Stark shift of 4-fluorostyrene at 10 kV/cm

Treat 4-fluorostyrene (SMILES C=Cc1ccc(F)cc1), with the dihedral C–C–C–C near 0°, as a rigid rotor with principal axes a, b and c, ignoring nuclear spin and any torsion or inversion (whose tunnelling can average away a component of a real dipole). Its calculated dipole (B3LYP/def2-SVPD) is 1.32 D along the a axis and 0.18 D along the b axis. With no angular momentum about the field, a state is a function of the field's direction n = (x, y, z) in the frame (a, b, c). In GHz, with its rounded rotational constants, a coupling of 0.5034 per D·kV/cm and L = −i n×∇ on the unit sphere,

H = 5.04 L_x² + 0.961 L_y² + 0.807 L_z² − 6.65x − 0.91y.

Bound its lowest eigenvalue E, and how well 10 kV/cm orients the dipole. All claims are about this model, not about experiment.

Bounds, including derived ones and any figure marked "at least", are rounded outwards (lower ones down, upper ones up), and the field term's minimum is rounded down. Gaps and percentages come from the printed bounds.

The field term alone gives E ≥ −6.71198. To use the kinetic energy, take Barta's bound E ≥ min Hψ/ψ with ψ = exp(k·n). The linear part of this local energy is (1.768k_x − 6.65)x + (5.847k_y − 0.91)y, when k_z = 0, and the rest is −5.04(n×k)_x² − 0.961(n×k)_y² − 0.807(n×k)_z². Cancelling the linear part, with k ≈ (3.76, 0.156, 0), proves E ≥ −13.8, worse than before. The better choice k = (1.6, 0.1, 0) has

Hψ/ψ ≈ −3.8212x − 0.3253y − 0.0081x² + 0.2582xy − 2.0659y² − 2.5106z².

Add 2.511(x² + y² + z² − 1), which is zero, and complete the squares:

2.503(x + 0.05159y − 0.7633)² + 0.4384(y − 0.1462)² + 0.00044z² − 3.9788.

Done in exact fractions, this gives E ≥ −3.979.

From above, k = (1.9, 0.12, 0) has |⟨n⟩| = coth 2|k| − 1/(2|k|) = 0.738352, with |k| = 1.90379, and energy (0.738352/1.90379)(0.884·1.9² + 2.9235·0.12² − 6.65·1.9 − 0.91·0.12). Hence E ≤ −3.688.

For a convergent ladder, keep the spherical harmonics up to J, and within the rest replace the field term by its minimum, about −6.71198. That lowers H and leaves only shell J + 1 coupled; higher shells lie above 0.807(J + 2)(J + 3) − 6.71198. At J = 0 the coupled levels solve E = −6.65²/[3(−4.944 − E)] − 0.91²/[3(−0.865 − E)], the rest of shell 1 lies at −0.711, and the bound is the least of all these.

J | lower | Ritz (upper) | gap/|E| | time
0 | −7.1 | 0 | 192% | 5 ms
1 | −4.9 | −3.0 | 51% | 5 ms
2 | −3.76 | −3.64 | 3.2% | 4 ms
3 | −3.7043 | −3.7007 | 0.097% | 5 ms
4 | −3.703183 | −3.703126 | 0.0015% | 7 ms
5 | −3.7031704 | −3.7031698 | 1.6×10⁻⁵% | 9 ms
6 | −3.7031703 | −3.7031702 | 2.7×10⁻⁶% | 9 ms

So the exponentials miss E by 7.4% from below and 0.41% from above, and the ladder passes them at J = 2 and J = 3. Second-order perturbation theory, −(6.65²/1.768 + 0.91²/5.847)/3 = −8.38, is too low by at least 4.6. Harmonic libration about the field, with quanta 3.291 and 3.729, gives half their sum less 6.71198, or −3.202, too high by at least 0.50. Taken alone, the dipole along a gives [−3.6818, −3.6817] and the dipole along b gives [−0.046980, −0.046979]; their sum is too low by at least 0.025.

E is concave in the field, and its slope against the relative field is −√(6.65² + 0.91²)⟨cos⟩, for the angle between dipole and field. At 9.9 and 10.1 kV/cm it is at least −3.653674 and −3.752757, against at most −3.70317 midway. So (−3.653674 + 3.70317)/0.01 ≤ √(6.65² + 0.91²)⟨cos⟩ ≤ (−3.70317 + 3.752757)/0.01, and for 4-fluorostyrene ⟨cos⟩ lies in [0.7374, 0.7388]. The last Ritz state has ⟨n⟩ = (0.739, 0.047, 0), uncertified, for a dipole along (0.991, 0.136, 0). The next eigenvalue of this H, 1.768 above E without a field, lies in [2.006141, 2.006143] by the last row's matrices, which is 5.70931 to 5.70932 above it.

Gaps and ratios use the printed bounds unless stated. Intermediate decimals and uncertified values are each rounded from full precision. The comparisons with E use the table's best bounds, which are tighter than the worked exponentials'.